Free energy of the spin-½ Heisenberg antiferromagnet in a field on the diamond lattice with two types of bond at T = 5

The infinite diamond lattice has sites A and B in each cell (x,y,z). With a bare letter meaning cell 0, the bonds of type 1 are the translates of A–B, A–B(−1,0,0) and A–B(0,−1,0); those of type 2 are the translates of A–B(0,0,−1). Each site has Pauli matrices σ = (X, Y, Z), and H is the sum of σᵢ·σⱼ over bonds of type 1, (1/2) σᵢ·σⱼ over bonds of type 2 and −4 Zᵢ over sites. Bound f = −T ln tr e^(−H/T) per site.

Bounds are rounded outwards (lower ones down, upper ones up). Gaps and their scale Δ come from the printed numbers, and Δ is rounded up.

Cover the lattice with copies of a tile of N sites. The product of their Gibbs states gives Nf ≤ −T ln tr e^(−H_tile/T) + ⟨cut bonds⟩ (Gibbs–Bogoliubov).

The tile 1 = A, 2 = B has these levels, with Sᶻ = ΣZᵢ/2.
total spin 0: −3
total spin 1: 1
These are without the field, which adds −8 Sᶻ.
The trace is e^(7/5) + e^(3/5) + e^(−1/5) + e^(−9/5) ≈ 6.8613, and the cut bonds add 0.8035, so f ≤ −4.4129.

The tile 1 = A, 2 = B, 3 = A(0,1,0), 4 = B(0,1,0), repeated by (1,0,0), (0,2,0) and (0,0,1), has these levels.
total spin 0: −3 − 2√3, −3 + 2√3
total spin 1: −1 − 2√2, −1, −1 + 2√2
total spin 2: 3
These are without the field, which adds −8 Sᶻ.
The trace is e^(13/5) + e^(2.37) + e^(9/5) + e^(1.29) + e^(1.23) + … ≈ 46.4418, and the cut bonds add 1.15424, so f ≤ −4.5091.

The tile 1 = B(−1,0,0), 2 = A, 3 = B, 4 = A(−1,1,0), 5 = B(−1,1,0), 6 = A(0,1,0), repeated by (3,0,0), (1,1,0) and (0,0,1), has these levels.
total spin 0: −4 − 2√13, −6, −2 (×2), −4 + 2√13
total spin 1: −4 − 2√5, −1 − √17 (×2), −4 (×2), −4 + 2√5, 2, −1 + √17 (×2)
total spin 2: −2, 0 (×2), 4 (×2)
total spin 3: 6
These are without the field, which adds −8 Sᶻ.
The trace is 2e^(18/5) + e^(3.29) + 2e^(16/5) + 2e^(2.62) + 4e^(12/5) + … ≈ 308.53, and the cut bonds add 1.0541, so f ≤ −4.6008.

These are the bounds from the tiles found to keep the most squared coupling, with times that leave out that search.
N | bonds kept | f ≤ | time
2 | 1 of 4 | −4.4129 | 0.02 s
4 | 3 of 8 | −4.5091 | 0.02 s
6 | 6 of 12 | −4.6008 | 0.03 s
10 | 11 of 20 | −4.6280 | 0.2 s

Now order the sites by z, then y, then x, then letter. Give each a shield, a few earlier sites, and let h be its bonds to earlier sites plus its field. By strong subadditivity, f is at least the mean over sites of ⟨h⟩ − T[S(site and shield) − S(shield)]. Each term alone is at least −T ln λmax(R), where R is e^(−h/T) traced over the site.
A has the earlier neighbours B(−1,0,0), B(0,−1,0), B(0,0,−1), and R has eigenvalues 2.287, 2.414, 2.529, 2.897, 2.975, 3.266, 3.710, 4.307. Its shield then grows by B(1,−1,0), B(0,1,−1).
B has the earlier neighbour A, and R has eigenvalues 2.453, 3.224. Its shield then grows by B(1,−1,0), B(0,1,−1), B(1,0,−1), B(−1,0,0).
So −(5/2) ln(4.307 × 3.224) gives f ≥ −6.58. The Markov entropy decomposition instead minimizes that mean over density matrices that agree wherever their images under H's symmetries overlap, with shields grown to k sites. Its gap to the best tiling's f ≤ −4.6280 is given relative to Δ = 1.32, the most that the best lower bound lets f lie below −T ln 2.
k | unknown averages | f ≥ | gap/Δ | time
1 | 27 | −4.9189 | 22% | 0.2 s
2 | 33 | −4.8449 | 16% | 0.2 s
3 | 60 | −4.8047 | 13% | 0.3 s
4 | 245 | −4.7915 | 12% | 0.8 s
5 | 972 | −4.7854 | 12% | 5 s

These are some uncertified averages in the density matrices that attain those bounds, with a dash where none of them holds the sites.
average | k = 1 | k = 2 | k = 5
⟨XX⟩ on A, B | −0.236 | −0.204 | −0.184
⟨ZZ⟩ on A, B | −0.033 | −0.007 | 0.006
⟨XX⟩ on A, B(0,0,−1) | −0.211 | −0.185 | −0.089
⟨ZZ⟩ on A, B(0,0,−1) | −0.003 | 0.004 | 0.081
⟨Z⟩ on A | 0.374 | 0.384 | 0.392
⟨ZZ⟩ on B(−1,0,0), B(0,−1,0) | 0.331 | 0.174 | 0.174
⟨ZZ⟩ on B(−1,0,0), B(0,0,−1) | 0.316 | 0.317 | 0.167
⟨ZZ⟩ on A, B(1,−1,0) | – | 0.046 | 0.141

For comparison, the high-temperature series −T ln 2 − (167/16)T⁻¹ + (423/16)T⁻² − (7885/384)T⁻³ is no bound. It is set beside the bounds on f here.
T | k = 4 ≥ | tiles ≤ | series
20 | −14.324 | −14.282 | −14.321
10 | −7.748 | −7.665 | −7.731
5 | −4.792 | −4.628 | −4.660
5/2 | −3.683 | −3.354 | −2.992
5/4 | −3.471 | −2.872 | −2.810